Is HCNO linear or bent?

Let ρ be the departure of the H–C–N angle of HCNO from 180°, in radians, and model the bend as motion in a whole plane with radius ρ. In cm⁻¹,

H = −20.3∇² + V, V = −213ρ² + 1453ρ⁴.

V was fitted to CCSD(T)/def2-TZVPP energies along a relaxed scan to ρ = 1.1 (rms error 5 cm⁻¹), and K = 20.3 comes from the mass-weighted length of that path's inner part; the rounded numbers define H. Its levels E(n, ℓ) have n radial nodes and angular momentum ℓ. Bound γ = 1 − 4[E(0,1) − E(0,0)]/[E(1,0) − E(0,0)], which is −1 for a harmonic linear molecule and +1 for a rigidly bent one. All claims are about this model, not about experiment.

Bounds, including derived ones, are rounded outwards (lower ones down, upper ones up). Slacks come from the printed numbers.

V is lowest, −7.8, at an angle of 164.5°. Put t = ρ². The uncertainty relation in sector ℓ is ⟨−∇²⟩⟨t⟩ ≥ (ℓ + 1)², so a line under V(t) gives a bound. V exceeds its tangent at t = b by 1453(t − b)². For ℓ = 0, b = 0.22 gives −70.33 + 2√(20.3·426.32), so E(0,0) ≥ 115. For ℓ = 1, b = 0.33 gives −158.23 + 4√(20.3·745.98), so E(0,1) ≥ 334. For ℓ = 2, b = 0.42 gives −256.31 + 6√(20.3·1007.52), so E(0,2) ≥ 601.

From above, the radial function ρ^p exp(−kt) has ⟨tʲ⟩ = (p + 1)…(p + j)/(2k)ʲ and kinetic energy 2Kk(1 + ℓ²/p), or 2Kk at ℓ = 0. For ℓ = 0, p = 0 and k = 3.03 give kinetic energy 123.02 and ⟨V⟩ = −35.15 + 79.13, so E(0,0) ≤ 167.1. For ℓ = 1, p = 1 and k = 3.54 give kinetic energy 287.45 and ⟨V⟩ = −60.17 + 173.92, so E(0,1) ≤ 401.2. For ℓ = 2, p = 3 and k = 5.07 give kinetic energy 480.30 and ⟨V⟩ = −84.02 + 282.63, so E(0,2) ≤ 679.0.

Barta's bound, the least local energy Hψ/ψ of a nodeless radial function, can follow the shape of V. The function exp(−10.689t)(1 + 0.378t)^23 has local energy

(161.994 + 119.99t + 106.933t² − 257.57t³ + 207.61t⁴)/(1 + 0.378t)²,

which dips to 161.975 at t = 0.016 and 161.958 at t = 0.6. The table gives its minimum, checked by Sturm's theorem, and each bound's slack, which is its distance to the opposite bound in the last row of the final table, relative to the zero-point energy 170.4.

ℓ | Barta's function | bound | slack | slack of the tangent | slack from above
0 | exp(−10.689t)(1 + 0.378t)^23 | 161.95 | 0.35% | 28% | 2.7%
1 | ρ exp(−12.4715t)(1 + 0.279t)^36 | 393.98 | 0.49% | 36% | 3.7%
2 | ρ² exp(−13.874t)(1 + 0.227t)^49 | 669.8 | 1.3% | 42% | 4.1%

E(1,0) has a node, so Barta's bound does not reach it. Write V = −5245.33 + 5308.4ρ² + 1453(ρ² − 1.9)², and replace the square of R = ρ² − 1.9 by RPR ≤ R², where P projects on N states of the oscillator in front, as Bazley and Fox do. That lowers every level and leaves a finite matrix. With Ritz values from above, in N + 1 states:

N | E(0,0) | E(0,1) | E(0,2) | E(1,0) | γ | time
2 | [−1973, 170] | [−1323, 407] | [−676, 686] | [−650, 841] | no bound | 10 ms
4 | [162.22, 162.59] | [394.753, 394.840] | [671.891, 671.973] | [564, 732] | [−1.32, −0.62] | 10 ms
6 | [162.5528, 162.5547] | [394.8092, 394.8119] | [671.9550, 671.9573] | [730.063, 730.142] | [−0.63705, −0.63677] | 10 ms
8 | [162.55460, 162.55461] | [394.81169, 394.81171] | [671.95716, 671.95717] | [730.14054, 730.14057] | [−0.636807, −0.636806] | 20 ms

So in this model HCNO is quasi-linear, on the linear side. Its ground level lies above the barrier to linearity, by about 163 cm⁻¹. E(1,0) − E(0,2), which is zero for an oscillator, lies in [58.183, 58.184].

Gaps and ratios use the printed bounds unless stated. Intermediate decimals and uncertified values are each rounded from full precision. The verdict uses the row N = 8.